H beside a point charge of −0.25 at a separation of 0.6: a lower bound from the local energy, built term by term

An electron moves around two fixed point charges on the z axis: A, of charge 1, at z = −0.3, and B, of charge −0.25, at z = 0.3. Its distances are a from A and b from B. E is the ground-state energy. In atomic units, without the constant Coulomb energy between A and B,
  H = −∇²/2 + V, with V = 1/(4b) − 1/a.
A large variational calculation gives E ≈ −0.303984 (computed), and the continuum starts at 0. The task is to prove a lower bound without a basis set.

Use the prolate spheroidal coordinates λ = 5(a + b)/3 and μ = 5(a − b)/3, and let p = λ² − μ², so that λ ≥ 1, −1 ≤ μ ≤ 1 and V = 25μ/(6p) − 5λ/(2p). The lowest state is unique and has no nodes, so it is a function of λ and μ. With Δ = ∇²,
  |∇λ|² = 100(λ² − 1)/(9p), |∇μ|² = 100(1 − μ²)/(9p), ∇λ·∇μ = 0, Δλ = 200λ/(9p), Δμ = −200μ/(9p).

The local energy of φ = exp(−S) is
  W = Hφ/φ = V + ΔS/2 − |∇S|²/2.
For any state ψ of this form, integration by parts gives ⟨ψ|H − W|ψ⟩ = ∫|∇ψ − ψ∇φ/φ|²/2 ≥ 0, so E ≥ inf W (Barta's inequality). Here S must be finite inside the region. It may have cusps, but no kink across a surface, which would add a delta function to W. W is concave in the coefficients of S, so optimizing them is a convex problem with one constraint for each configuration, and only a few constraints are active. Adding a multiple of f to S changes W at the rate Δf/2 − ∇S·∇f. It can raise the best bound by at most its coefficient times the sum of these rates, weighted by the active constraints' Lagrange multipliers. Limits are for ε → 0⁺. Where W diverges, the constraint is that its leading coefficient is not negative, and the rates are those of that coefficient. The rates use the printed coefficients. Multipliers and optimized values are only computed. The multipliers add up to 1, apart from those where W diverges, and negligible ones are left out. “Proved” means that W ≥ the bound, with its denominators cleared, was verified rigorously for all configurations by Bernstein subdivision. Proved bounds are rounded down, and the gaps and their percentages come from the bounds and E as printed.

Start with S = αλ + βμ, for which
  W = −50α²(λ² − 1)/(9p) − 50β²(1 − μ²)/(9p) + 5(40α − 9)λ/(18p) + 25(3 − 8β)μ/(18p).
With β = 0.36 and α = 0.258, E ≥ −0.374 is proved, which leaves a gap of 0.070 to the computed E.
At the optimum, the active constraints are:
  (1) λ = 1/ε + 1, μ = 1 (far away, on the axis, on the side of B): W → −50α²/9, multiplier 0.81
  (2) λ = 1, μ = −0.32 (between A and B, 0.20 from A): W = −50β²/9 + 62500α/5049 + 20000β/5049 − 14375/3366, multiplier 0.19
Constraint (2) lies on λ = 1, where
  W = −50β²/9 + 5(40α − 9)/(18(1 − μ²)) + 25(3 − 8β)μ/(18(1 − μ²)).

Each new term comes from a scan of simple ones, with constants sized from the variational wave function. Every candidate in turn is added, with all the coefficients roughly optimized, and one is picked by how much of the gap it closes, with a penalty for a long Δf. The other candidates shown are sampled afterwards, favouring those that gain, but leaving out any that beat it or nearly tie. Pairs of the candidates shown are tried too, though some may be skipped. A pair is kept only if it looks clearly better than those tried that include the term picked and have no tiny coefficient. The search also tries dropping a term that it added earlier, or changing any constant in it. These tries are reported only when they are adopted.

Round 1. About 40 candidates are tried for a term γf, including these:
  f = λ/(20 + λ), Δf = (200λ/(20 + λ) + 200(1 − 2λ²)/(20 + λ)² + 200(λ³ − λ)/(20 + λ)³)/(9p).
  f = ln(2 + λ + μ), Δf = (200(λ − μ)/(2 + λ + μ) + 100(μ² − λ²)/(2 + λ + μ)²)/(9p).
  f = ln(3 − μ²), Δf = (200(3μ² − 1)/(3 − μ²) + 400(μ⁴ − μ²)/(3 − μ²)²)/(9p).
  f = λ/(5 + λ), Δf = (200λ/(5 + λ) + 200(1 − 2λ²)/(5 + λ)² + 200(λ³ − λ)/(5 + λ)³)/(9p).
With all the coefficients optimized again:
  f | rates at (1), (2) | weighted sum | best γ | bound
  λ/(20 + λ) | 0, 0.56 | 0.11 | 1.0 | −0.321
  ln(2 + λ + μ) | 0, 3.8 | 0.72 | 0.087 | −0.320
  ln(3 − μ²) | 0, −4.1 | −0.78 | −0.022 | −0.357
  λ/(5 + λ) | 0, 1.7 | 0.32 | 0.18 | −0.315
Keep λ/(5 + λ), so that S = αλ + βμ + γλ/(5 + λ).
With γ = 0.18, β = 0.35 and α = 0.238, E ≥ −0.3155 is proved, which leaves a gap of 0.012.
At the optimum, the active constraints are:
  (1) λ = 5.1, μ = −0.32 (1.4 from A): multiplier 0.94
  (2) λ = 1, μ = −0.32 (between A and B, 0.20 from A): multiplier 0.04
  (3) λ = 1/ε + 1, μ = 1 (far away, on the axis, on the side of B): W → −50α²/9, multiplier 0.02

Round 2. About 40 candidates are tried for a term δf, including these:
  f = μ/(2 + λ), Δf = (−200μ/(2 + λ) − 200λμ/(2 + λ)² + 200μ(λ² − 1)/(2 + λ)³)/(9p).
  f = μ³, Δf = 200(μ − 2μ³)/(3p).
  f = λμ², Δf = 200(λ − 2λμ²)/(9p).
  f = ln(200 + λ² − μ²), Δf = (400(λ² − μ² − λ⁴ + μ⁴)/(200 + λ² − μ²)² − 200(2 − 3λ² − 3μ²)/(200 + λ² − μ²))/(9p).
  f = 1/(4 − μ), Δf = (200(1 − μ²)/(4 − μ)³ − 200μ/(4 − μ)²)/(9p).
  f = ln(4 − μ), Δf = (200μ/(4 − μ) − 100(1 − μ²)/(4 − μ)²)/(9p).
  f = ln(λ² + μ²), Δf = 200(2 + λ² + μ²)/(9(λ² + μ²)²).
With all the coefficients optimized again:
  f | rates at (1), (2), (3) | weighted sum | best δ | bound
  μ/(2 + λ) | −0.012, 0.46, 0 | 0.0071 | no gain (meaning under about 1% of what is left to gain)
  μ³ | −0.37, −11, 0 | −0.79 | −0.0040 | −0.3124
  λμ² | 1.9, 12, −2.6 | 2.2 | 0.0013 | −0.3128
  ln(200 + λ² − μ²) | 0.014, 0.068, 0 | 0.016 | 0.095 | −0.3142
  1/(4 − μ) | 0.0049, 0.14, 0 | 0.010 | 0.77 | −0.3076
  ln(4 − μ) | −0.011, −0.31, 0 | −0.023 | −0.41 | −0.3064
  ln(λ² + μ²) | −0.57, 31, 0 | 0.70 | 0.0041 | −0.3134
Keep ln(4 − μ), so that S = αλ + βμ + γλ/(5 + λ) + δ ln(4 − μ).
With δ = −0.41, γ = 0.134, β = 0.2667 and α = 0.2348, E ≥ −0.3065 is proved, which leaves a gap of 0.0025.
At the optimum, the active constraints are:
  (1) λ = 5.2, μ = −0.47 (1.4 from A): multiplier 0.61
  (2) λ = 5.2, μ = 1 (on the axis, 1.3 from B): multiplier 0.32
  (3) λ = 1, μ = −0.46 (between A and B, 0.16 from A): multiplier 0.04
  (4) λ = 1/ε + 1, μ = 1 (far away, on the axis, on the side of B): W → −50α²/9, multiplier 0.03
Constraint (2) lies on μ = 1, where
  W = 100γλ/(9(5 + λ)(λ² − 1)) − 100γ/(9(5 + λ)²) − 100γλ²/(9(5 + λ)²(λ² − 1)) + 100γλ/(9(5 + λ)³) − 25(24β − 8δ − 9)/(54(λ² − 1)) + 5(40α − 9)λ/(18(λ² − 1)) − 50(α + γ/(5 + λ) − γλ/(5 + λ)²)²/9.

Round 3. About 40 candidates are tried for a term ηf, including these:
  f = 1/(3 + μ), Δf = (200μ/(3 + μ)² + 200(1 − μ²)/(3 + μ)³)/(9p).
  f = μ⁶, Δf = 200(5μ⁴ − 7μ⁶)/(3p).
  f = ln(200 + λ²), Δf = (200(3λ² − 1)/(200 + λ²) + 400(λ² − λ⁴)/(200 + λ²)²)/(9p).
  f = ln(200 + λ² − μ²).
With all the coefficients optimized again:
  f | rates at (1), (2), (3), (4) | weighted sum | best η | bound
  1/(3 + μ) | 0.0076, 0.027, 0.29, 0 | 0.025 | 0.021 | −0.30596
  μ⁶ | 0.23, −2.6, 7.2, 0 | −0.40 | −0.00029 | −0.30626
  ln(200 + λ²) | 0.016, 0.016, 0.14, 0 | 0.020 | 0.085 | −0.30541
  ln(200 + λ² − μ²) | 0.015, 0.020, 0.096, 0 | 0.019 | 0.080 | −0.30550
Keep ln(200 + λ²), so that S = αλ + βμ + γλ/(5 + λ) + δ ln(4 − μ) + η ln(200 + λ²).
With η = 0.08, δ = −0.413, γ = 0.171, β = 0.2657 and α = 0.2289, E ≥ −0.30547 is proved, which leaves a gap of 0.0015.
At the optimum, the active constraints are:
  (1) λ = 3.9, μ = −0.46 (1.0 from A): multiplier 0.48
  (2) λ = 13, μ = −0.5 (3.8 from A): multiplier 0.33
  (3) λ = 3.9, μ = 1 (on the axis, 0.87 from B): multiplier 0.17
  (4) λ = 1, μ = −0.46 (between A and B, 0.16 from A): multiplier 0.02

Round 4. About 35 candidates are tried for a term ζf, including these:
  f = μ/λ, Δf = −200(μ/λ³ + μ/λ)/(9p).
  f = ln(5 + λ − μ), Δf = (200(λ + μ)/(5 + λ − μ) + 100(μ² − λ²)/(5 + λ − μ)²)/(9p).
  f = ln(2 − μ), Δf = (200μ/(2 − μ) − 100(1 − μ²)/(2 − μ)²)/(9p).
  f = μ⁴/λ², Δf = 200(2μ²/λ² − μ⁴/λ⁴ − 3μ⁴/λ²)/(3p).
  f = μ⁵, Δf = 1000(2μ³ − 3μ⁵)/(9p).
One more from the sample is left out, because its weighted sum of rates is unreliable.
With all the coefficients optimized again:
  f | rates at (1), (2), (3), (4) | weighted sum | best ζ | bound
  μ/λ | −0.038, −0.0066, −0.036, 9.0 | 0.15 | no gain
  ln(5 + λ − μ) | −0.0416, −0.113, 0.0548, 1.66 | −0.015 | no gain
  ln(2 − μ) | −0.10, −0.010, 0.78, −1.9 | 0.043 | 0.028 | −0.30481
  μ⁴/λ² | 0.051, 0.00057, −0.073, 12 | 0.25 | no gain
  μ⁵ | −0.54, −0.057, −3.9, −10 | −1.1 | −0.00035 | −0.30511
Keep ln(2 − μ), so that S = αλ + βμ + γλ/(5 + λ) + δ ln(4 − μ) + η ln(200 + λ²) + ζ ln(2 − μ).
With ζ = 0.03, η = 0.08, δ = −0.547, γ = 0.1675, β = 0.24805 and α = 0.2287, E ≥ −0.30483 is proved, which leaves a gap of 0.00085.

In all, S = 0.2287λ + 0.24805μ + 0.1675λ/(5 + λ) − 0.547 ln(4 − μ) + 0.08 ln(200 + λ²) + 0.03 ln(2 − μ)
gives E ≥ −0.30483. The gap is 1.2% of the first one, and 0.28% of the binding energy. Optimized, all the terms give −0.30481, and leaving out one that was added earlier would give:
  without λ/(5 + λ): −0.347
  without ln(4 − μ): −0.3080
  without ln(200 + λ²): −0.30575